Closed-walk bounds for the Kitaev model on a bond-depleted honeycomb lattice, K = (1, 2, 3, 3)

Spins 1/2, with their three Pauli matrices Γ, sit on an infinite honeycomb lattice with 1/5 of its bonds removed. Its 2D cell has ten sites (A1 to A4, B1 to B4, C1, C2), and B4(0,−1) is B4 shifted by (0,−1) cells. Each cell's twelve bonds form four symmetry classes:
class 1, K₁ = 1: B1–B4, B2–B3 (making dimers)
class 2, K₂ = 2: A1–B1, A2–B2, A3–B4(0,−1), A4–B3(1,−1) (making dimers)
class 3, K₃ = 3: A1–C2, A2–C1, A3–C1, A4–C2 (making three-site paths)
class 4, K₄ = 3: A1–A2, A3–A4 (making dimers)
A site uses a different Γ for each of its bonds in H = Σ K ΓᵢΓⱼ. Bound the ground-state energy per site, e, without assuming a flux sector.

Bounds are rounded outwards (lower ones down, upper ones up). Gaps come from the printed bounds.

Kitaev's mapping turns H into free Majorana fermions with conserved bond signs uᵢⱼ = −uⱼᵢ = ±1. For the best signs, e = −⟨|ε|⟩/2, averaged over the eigenvalues ε of Mᵢⱼ = iKuᵢⱼ. Row sums show |ε| ≤ 8. The moments μₙ = ⟨εⁿ⟩ count closed walks, and odd loops cancel against their reverses. Let w₁ be the mean product of iu around these loops, from −1 (π flux) to 1:
w₁: A1–A2–C1–A3–A4–C2, one hexagon a cell
With ΣK² = 22 at A1, 5 at B1 and 18 at C1,
  μ₂ = 72/5
  μ₄ = 2132/5
  μ₆ = 72846/5 + (4374/5)w₁
  μ₈ = 2629204/5 + 81648w₁
  μ₁₀ = 97779942/5 + 5124870w₁

Cauchy–Schwarz gives e ≥ −√μ₂/2 ≥ −1.8974. An even polynomial that touches t = |ε| from above at 2 and 6 uses more:
  10944 + 3760t² − 92t⁴ + t⁶ − 12288t = (t − 2)²(t − 6)²(76 + 16t + t²) ≥ 0.
Averaging gives 12288⟨|ε|⟩ ≤ 202142/5 + (4374/5)w₁, which is at most 206516/5, at w₁ = 1. So e ≥ −51629/30720 > −1.6807.

For a trial sector, take u = 1 along each bond as listed, but −1 on A1–A2, repeated in every cell. Then w₁ = 1, and this sector has μ₄ = 2132/5 and μ₆ = 15444. Hölder's inequality gives e ≤ −√(μ₂³/μ₄)/2 ≤ −1.3231, and polynomials under |ε| of degree 8, 12, 16, 20 and 60 give −1.4913, −1.5345, −1.5519, −1.5648 and −1.5825. An uncertified band sum is −1.5840.

Any even polynomial above |ε| on [0, 8] bounds e from below once every loop is given its worst flux. A linear program picks one of each degree, and Sturm's theorem checks it. The last two columns describe the uncertified optimum.
degree | loop types | e ≥ | relative gap to −1.5825 | touches at t | w₁
2 | 0 | −1.8974 | 20% | 3.8 | –
4 | 0 | −1.7778 | 12% | 3.2, 8.0 | –
6 | 1 | −1.6776 | 6.0% | 2.2, 6.1 | 1
8 | 1 | −1.6624 | 5.0% | 2.0, 5.8, 8.0 | 1
10 | 1 | −1.6079 | 1.6% | 1.3, 4.1, 6.4 | 0.61
12 | 1 | −1.6030 | 1.3% | 1.1, 3.9, 6.4, 8.0 | 0.76
14 | 1 | −1.5969 | 0.91% | 1.0, 3.6, 4.7, 6.4 | 0.95
16 | 1 | −1.5958 | 0.84% | 1.0, 3.5, 4.5, 6.4, 8.0 | 0.94
18 | 3 | −1.5934 | 0.69% | 0.9, 2.9, 3.9, 5.9, 6.4 | 1
20 | 4 | −1.5929 | 0.66% | 0.9, 2.7, 3.9, 5.3, 6.4, 8.0 | 1

The best lower bound is the table's entry for degree 20, from a separate polynomial that isn't printed. So −1.5929 ≤ e ≤ −1.5825. At degree 20, and using that two loops' signs can fix a third's, w₁ ≤ 0.32 would force e ≥ −1.5823, so over 66% of those hexagons have zero flux.